An electron in a 60° sector with a harmonic potential and a Neumann wall: local-energy bounds

In effective atomic units, H = −½∇² + 0.00125r² acts in the 2D continuum region r < 6, 0 < φ < π/3, with ∂ψ/∂r = 0 at r = 6 and ψ = 0 on the flat part of the boundary. Bound E, the lowest level with the angular factor sin 3φ, from both sides. Levels are counted within that sector.

Bounds, including intermediate ones, are rounded outwards (lower ones down, upper ones up). Gaps and shortfalls come from the printed numbers.

Since 0.00125r² ≥ 0, and the lowest level without it is at least 0.2451, E ≥ 0.2451.

The angular factor is an eigenfunction of the angular Laplacian with eigenvalue −9. Put r = 6x and write the radial function as r³ f(x). On 0 < x < 1,
  Hf = [−25x f″ − 175f′ + 81x³ f]/(1800x).
The boundary condition is f′(1) = −3f(1). If f > 0 inside, E lies between the extremes of the local energy e = Hf/f (Barta). For e to stay finite, f needs f′(0) = 0.

For f = a₀ + a₁x + a₂x² that means a₁ = 0 and 3a₀ + 4a₁ + 5a₂ = 0, so f = 5 − 3x². Then e = (400 + 135x² − 81x⁴)/(3000 − 1800x²), which is least at x = 0 and greatest at x = 1, so 2/15 ≤ E ≤ 227/600.

Degree 3 allows:
  f = 7 − 9x² + 4x³,
  f′ = −18x + 12x²,
  f″ = −18 + 24x,
  1800x·Hf = 3600x − 2700x² + 567x³ − 729x⁵ + 324x⁶,
  e = (400 − 300x + 63x² − 81x⁴ + 36x⁵)/(1400 − 1800x² + 800x³).
Expand both polynomials in x^j(1 − x)^(5 − j):
j | numerator | denominator | ratio
0 | 400 | 1400 | 0.2857
1 | 1700 | 7000 | 0.2429
2 | 2863 | 12200 | 0.2347
3 | 2389 | 9400 | 0.2541
4 | 908 | 3200 | 0.2838
5 | 118 | 400 | 0.2950
The denominators are positive, so f has no other zero and e is a weighted mean of the ratios. Rows 2 and 5, rounded outwards, prove 0.2346 ≤ E ≤ 0.2950. Subdivision sharpens that to 0.2478 ≤ E ≤ 0.2950, with e least near x = 0.41.

Degree 8 does better:
  f = 255 − 318x² + x³ + 172x⁴ + 25x⁵ − 111x⁶ + 48x⁷ − 6x⁸,
  f′ = −636x + 3x² + 688x³ + 125x⁴ − 666x⁵ + 336x⁶ − 48x⁷,
  f″ = −636 + 6x + 2064x² + 500x³ − 3330x⁴ + 2016x⁵ − 336x⁶,
  1800x·Hf = 127200x − 675x² − 151345x³ − 34375x⁴ + 174042x⁵ − 109119x⁶ + 30732x⁷ + 2025x⁸ − 8991x⁹ + 3888x¹⁰ − 486x¹¹,
  e = (127200 − 675x − 151345x² − 34375x³ + 174042x⁴ − 109119x⁵ + 30732x⁶ + 2025x⁷ − 8991x⁸ + 3888x⁹ − 486x¹⁰)/(459000 − 572400x² + 1800x³ + 309600x⁴ + 45000x⁵ − 199800x⁶ + 86400x⁷ − 10800x⁸).
Expand both polynomials in x^j(1 − x)^(10 − j):
j | numerator | denominator | ratio
0 | 127200 | 459000 | 0.277124
1 | 1271325 | 4590000 | 0.276977
2 | 5566580 | 20082600 | 0.277184
3 | 13994565 | 50502600 | 0.277106
4 | 22351057 | 80685000 | 0.277016
5 | 23707288 | 85554000 | 0.277103
6 | 16925442 | 61054200 | 0.277220
7 | 8043458 | 29017800 | 0.277190
8 | 2441081 | 8809200 | 0.277106
9 | 428106 | 1544400 | 0.277199
10 | 32896 | 118800 | 0.276902
Rows 10 and 6 prove 0.276902 ≤ E ≤ 0.277220. Subdivision sharpens that to 0.276902 ≤ E ≤ 0.277156, with e least at x = 1.

The next level in the sector is Δ ≈ 0.634 higher. Polynomials fitted to flatten e about a numerical solution's energy, checked exactly, give:
degree | lower | upper | gap/Δ | seconds
4 | 0.262 | 0.291 | 0.046 | 0.007
6 | 0.27670 | 0.27749 | 0.0012 | 0.01
8 | 0.277086 | 0.277102 | 2.5e-5 | 0.02
10 | 0.27709390 | 0.27709412 | 3.5e-7 | 0.02

At E ≈ 0.2771 the eigenfunction's series begins 1 − 1.25x² + 0.703x⁴, and f/255 begins 1 − 1.25x² + 0.00392x³ + 0.675x⁴ + 0.0980x⁵. The printed f of degree 8 has ⟨r⟩ ≈ 4.988, against 4.988 for the eigenfunction (both uncertified). Its bounds are 4.0e-4 Δ apart, while its mean energy is only 4.7e-9 Δ above E (from unrounded values). The comparison bound falls short of the best upper bound by 0.050 Δ (potential's minimum).

The sector's lowest level of H + gr² is concave in g, with slope ⟨r²⟩. Local-energy bounds put it above 0.2796407 at g = 0.0001, above 0.2745458 at g = −0.0001 and below 0.2770941 at g = 0. The two chords give 25.466 ≤ ⟨r²⟩ ≤ 25.483.